Anticommuting sets for six Pauli strings on three qubits

Each site has a spin ½ with Pauli matrices X, Y, Z, and a string is a product of these. Enclose the lowest eigenvalue E₀ of
  (a) H = −X₁Z₂ − Z₁X₃ − X₂X₃ − Z₂X₃ + X₁Z₂X₃ + Z₁X₂Y₃
  (b) H = 3X₁Z₂ + 2Z₁X₃ − 3X₂X₃ − 3Z₂X₃ − X₁Z₂X₃ + 4Z₁X₂Y₃
  (c) H = X₁Z₂ − 2Z₁X₃ − 2X₂X₃ + 3Z₂X₃ − 3X₁Z₂X₃ + 2Z₁X₂Y₃

Bounds are rounded outwards (lower ones down, upper ones up). Percentages come from the rounded numbers as printed.

(a) Giving each term its own lowest eigenvalue, E₀ ≥ −6. These terms anticommute:
  X₁Z₂ with Z₁X₃, X₂X₃
  Z₁X₃ with X₁Z₂X₃, Z₁X₂Y₃
  X₂X₃ with Z₂X₃, X₁Z₂X₃, Z₁X₂Y₃
  X₁Z₂X₃ with Z₁X₂Y₃
A sum Σ aP of mutually anticommuting strings squares to Σ a², so it is at least −√(Σ a²). Splitting the terms into such groups,
  −Z₁X₃ + X₁Z₂X₃ + Z₁X₂Y₃ ≥ −√(1 + 1 + 1) = −√3
  −X₂X₃ − Z₂X₃ ≥ −√(1 + 1) = −√2
  −X₁Z₂ ≥ −1
and E₀ ≥ −1 − √2 − √3 ≥ −4.1463.

Putting a = ⟨P⟩ gives Σ⟨P⟩² ≤ 1 on any such set. These inequalities can be added with weights, even where the sets overlap. The weighted sets
  3 × {X₁Z₂, Z₁X₃}
  3 × {X₂X₃, Z₂X₃}
  2 × {Z₁X₃, X₁Z₂X₃, Z₁X₂Y₃}
  2 × {X₂X₃, X₁Z₂X₃, Z₁X₂Y₃}
add up to 3⟨X₁Z₂⟩² + 5⟨Z₁X₃⟩² + 5⟨X₂X₃⟩² + 3⟨Z₂X₃⟩² + 4⟨X₁Z₂X₃⟩² + 4⟨Z₁X₂Y₃⟩² ≤ 10. By Cauchy–Schwarz, with each squared coupling divided by its coefficient in that sum,
  ⟨H⟩² ≤ 10·(1/3 + 1/5 + 1/5 + 1/3 + 1/4 + 1/4) = 47/3,
so E₀ ≥ −3.9582.

For an upper bound, take the state (unnormalized, with Z = 1 on ↑):
  −3i|↑↑↑⟩ − 3i|↑↑↓⟩ + (4 − i)|↑↓↑⟩ + (−4 − i)|↑↓↓⟩ + (2 − 2i)|↓↑↑⟩ + (−2 − 2i)|↓↑↓⟩ − 7|↓↓↑⟩ + 7|↓↓↓⟩ on sites 1, 2 and 3, with ⟨X₁Z₂⟩ = 68/83, ⟨Z₁X₃⟩ = 43/83, ⟨X₂X₃⟩ = 34/83, ⟨Z₂X₃⟩ = 73/83, ⟨X₁Z₂X₃⟩ = −44/83, ⟨Z₁X₂Y₃⟩ = −52/83
This gives ⟨H⟩ = −68/83 − 43/83 − 34/83 − 73/83 − 44/83 − 52/83 = −314/83 ≤ −3.7831.

Hence −3.9582 ≤ E₀ ≤ −3.7831, a gap of 4.6% of the trial energy's depth below the spectrum's mean (at 0). Numerically (uncertified) E₀ ≈ −3.7979, so the lower bound has 92% of the slack. In the numerical ground state the sets have Σ⟨P⟩² ≈ 0.95, 0.95, 0.95, 0.87. Equality in the bound would need, among other things, ⟨X₂X₃⟩ ≈ 0.51, ⟨Z₁X₃⟩ ≈ 0.51 and ⟨X₁Z₂X₃⟩ ≈ −0.63, where that state has 0.36, 0.45 and −0.61.

(b) Term by term, E₀ ≥ −16. Grouping the terms,
  3X₁Z₂ + 2Z₁X₃ ≥ −√(9 + 4) = −√13
  −3X₂X₃ − X₁Z₂X₃ + 4Z₁X₂Y₃ ≥ −√(9 + 1 + 16) = −√26
  −3Z₂X₃ ≥ −3
and E₀ ≥ −3 − √13 − √26 ≥ −11.7046.

The weighted sets
  3 × {X₁Z₂, Z₁X₃}
  3 × {X₂X₃, Z₂X₃}
  1 × {Z₁X₃, X₁Z₂X₃, Z₁X₂Y₃}
  3 × {X₂X₃, X₁Z₂X₃, Z₁X₂Y₃}
add up to 3⟨X₁Z₂⟩² + 4⟨Z₁X₃⟩² + 6⟨X₂X₃⟩² + 3⟨Z₂X₃⟩² + 4⟨X₁Z₂X₃⟩² + 4⟨Z₁X₂Y₃⟩² ≤ 10. By Cauchy–Schwarz,
  ⟨H⟩² ≤ 10·(9/3 + 4/4 + 9/6 + 9/3 + 1/4 + 16/4) = 255/2,
so E₀ ≥ −√510/2 ≥ −11.2916.

For an upper bound, take the state:
  (1 + 2i)|↑↑↑⟩ + (−1 + 2i)|↑↑↓⟩ − 4|↑↓↑⟩ + 4|↑↓↓⟩ − 3i|↓↑↑⟩ − 3i|↓↑↓⟩ + (−3 − i)|↓↓↑⟩ + (3 − i)|↓↓↓⟩ on sites 1, 2 and 3, with ⟨X₁Z₂⟩ = −9/10, ⟨Z₁X₃⟩ = −7/20, ⟨X₂X₃⟩ = 7/20, ⟨Z₂X₃⟩ = 9/10, ⟨X₁Z₂X₃⟩ = 3/10, ⟨Z₁X₂Y₃⟩ = −17/20
This gives ⟨H⟩ = 3·(−9/10) + 2·(−7/20) − 3·(7/20) − 3·(9/10) − 3/10 + 4·(−17/20) = −10.85.

Hence −11.2916 ≤ E₀ ≤ −10.85, a gap of 4.1% of the trial energy's depth below the spectrum's mean (at 0). Numerically E₀ ≈ −10.8960, so the lower bound has 90% of the slack. In the ground state the sets have Σ⟨P⟩² ≈ 0.93, 0.97, 0.93, 0.93. Equality in the bound would need, among other things, ⟨X₂X₃⟩ ≈ 0.44 and ⟨Z₁X₃⟩ ≈ −0.44, where that state has 0.32 and −0.33.

(c) Term by term, E₀ ≥ −13. Grouping the terms,
  −2Z₁X₃ − 3X₁Z₂X₃ + 2Z₁X₂Y₃ ≥ −√(4 + 9 + 4) = −√17
  −2X₂X₃ + 3Z₂X₃ ≥ −√(4 + 9) = −√13
  X₁Z₂ ≥ −1
and E₀ ≥ −1 − √13 − √17 ≥ −8.7287.

The weighted sets
  1 × {X₁Z₂, Z₁X₃}
  3 × {X₂X₃, Z₂X₃}
  3 × {Z₁X₃, X₁Z₂X₃, Z₁X₂Y₃}
  1 × {X₂X₃, X₁Z₂X₃, Z₁X₂Y₃}
add up to ⟨X₁Z₂⟩² + 4⟨Z₁X₃⟩² + 4⟨X₂X₃⟩² + 3⟨Z₂X₃⟩² + 4⟨X₁Z₂X₃⟩² + 4⟨Z₁X₂Y₃⟩² ≤ 8. By Cauchy–Schwarz,
  ⟨H⟩² ≤ 8·(1 + 4/4 + 4/4 + 9/3 + 9/4 + 4/4) = 74,
so E₀ ≥ −√74 ≥ −8.6024.

For an upper bound, take the state:
  4|↑↑↑⟩ − 4|↑↑↓⟩ − 2i|↑↓↑⟩ − 2i|↑↓↓⟩ − 6|↓↑↑⟩ + 6|↓↑↓⟩ + (1 − i)|↓↓↑⟩ + (−1 − i)|↓↓↓⟩ on sites 1, 2 and 3, with ⟨X₁Z₂⟩ = −26/29, ⟨Z₁X₃⟩ = 12/29, ⟨X₂X₃⟩ = 6/29, ⟨Z₂X₃⟩ = −28/29, ⟨X₁Z₂X₃⟩ = 22/29, ⟨Z₁X₂Y₃⟩ = −14/29
This gives ⟨H⟩ = −26/29 − 2·(12/29) − 2·(6/29) + 3·(−28/29) − 3·(22/29) + 2·(−14/29) = −240/29 ≤ −8.2758.

Hence −8.6024 ≤ E₀ ≤ −8.2758, a gap of 3.9% of the trial energy's depth below the spectrum's mean (at 0). Numerically E₀ ≈ −8.3296, so the lower bound has 84% of the slack. In the ground state the sets have Σ⟨P⟩² ≈ 0.95, 0.98, 0.95, 0.85. Equality in the bound would need, among other things, ⟨X₂X₃⟩ ≈ 0.46, ⟨X₁Z₂⟩ ≈ −0.93 and ⟨Z₁X₃⟩ ≈ 0.46, where that state has 0.30, −0.87 and 0.44.